Rabi model with a Stark term: second level of a sector

A doublet (σz = ±1, σ₊ = σ₋† = |↑⟩⟨↓|) couples to an untruncated oscillator a. In units of a's quantum,
H = a†a + 0.25σz − 0.5σz a†a + 0.4(a + a†)(σ₊ + σ₋).
Enclose the second-lowest eigenvalue E among the states that H connects to |0,↑⟩ (no quanta).

Bounds are rounded outwards (lower ones down, upper ones up). Gaps come from the printed numbers.

aσ₋ annihilates |0,↑⟩, and a†σ₋ and a†σ₊ alternately generate |0,↑⟩, |1,↓⟩, |2,↑⟩, |3,↓⟩, |4,↑⟩, …. In this chain d(n) = ⟨n|H|n⟩ and β(n) = ⟨n−1|H|n⟩², counting sites from 0.
|2j,↑⟩: d(2j) = 2j + 0.25 − 0.5(2j) = j + 0.25, β(2j) = 0.16(2j).
|2j+1,↓⟩: d(2j+1) = (2j+1) − 0.25 + 0.5(2j+1) = 3j + 1.25, β(2j+1) = 0.16(2j+1).
Thus d = 0.25, 1.25, 1.25, 4.25, 2.25, 7.25, 3.25, 10.25, … and β = 0, 0.16, 0.32, 0.48, 0.64, 0.8, 0.96, 1.12, ….

For any weight q > 0, a link can lower the energy by at most qψ(n)² + (β/q)ψ(n−1)², by a completed square. So H ≥ diag R, with R(n) = d(n) − q(n) − β(n+1)/q(n+1) and q(0) = 0. For the tail, q(2j) = 0.32(2j) and q(2j+1) = 2j+1 give
R(2j) = j + 0.25 − 0.32(2j) − 0.16 = 0.36j + 0.09,
R(2j+1) = 3j + 1.25 − (2j+1) − 0.5 = j − 0.25.
Beyond site 5, R(n) ≥ R(6) = 1.17 ≥ x = 0.722, so there the pivots of H − x, eliminated inwards by p(n) = d(n) − x − β(n+1)/p(n+1), are at least q(n). From q(6) = 1.92, rounding down:
p(5): 6.528 − 0.96/1.92 → 6.028
p(4): 1.528 − 0.8/6.028 → 1.395
p(3): 3.528 − 0.64/1.395 → 3.069
p(2): 0.528 − 0.48/3.069 → 0.371
p(1): 0.528 − 0.32/0.371 → −0.335
p(0): −0.472 + 0.16/0.335 → 0.005
With one negative pivot, Sylvester's law of inertia allows at most one level below x, so E ≥ 0.722.

Cutting the chain after site 5 can only raise each level (Ritz). At x = 0.725, rounding up:
p(5): 6.525 → 6.525
p(4): 1.525 − 0.8/6.525 → 1.403
p(3): 3.525 − 0.64/1.403 → 3.069
p(2): 0.525 − 0.48/3.069 → 0.369
p(1): 0.525 − 0.32/0.369 → −0.342
p(0): −0.475 + 0.16/0.342 → −0.007
Two are negative, so E < 0.725.

Likewise, with more digits and enough sites to converge, for levels 1 to 3:
level | uncoupled | lower | upper
1 | 0.25 | 0.0680 | 0.0681
2 | 1.25 | 0.7234 | 0.7235
3 | 1.25 | 1.6935 | 1.6936
Levels 1 and 2 stay at least 0.655 apart.

Levels 1 to 3 have the mean spacing D ≈ 0.813. Each row is a separate certificate, whose pivots keep more digits than the worked ones.
last site kept | lower (pivots) | upper (chain cut there) | gap/D | time
1 | 0.45 (tail) | 1.40 | 1.2 | 3 ms
2 | 0.721 | 0.810 | 0.11 | 4 ms
3 | 0.722 | 0.735 | 0.016 | 5 ms
5 | 0.723397 | 0.723492 | 1.2e-4 | 3 ms
6 | 0.7234169 | 0.7234220 | 6.3e-6 | 4 ms
8 | 0.7234181698 | 0.7234181775 | 9.5e-9 | 3 ms
(tail): set by the least R further out.

The uncertified eigenvector's largest weights are 55% on |2,↑⟩, 24% on |1,↓⟩ and 17% on |0,↑⟩, with ⟨a†a⟩ ≈ 1.47 and ⟨σz⟩ ≈ 0.468.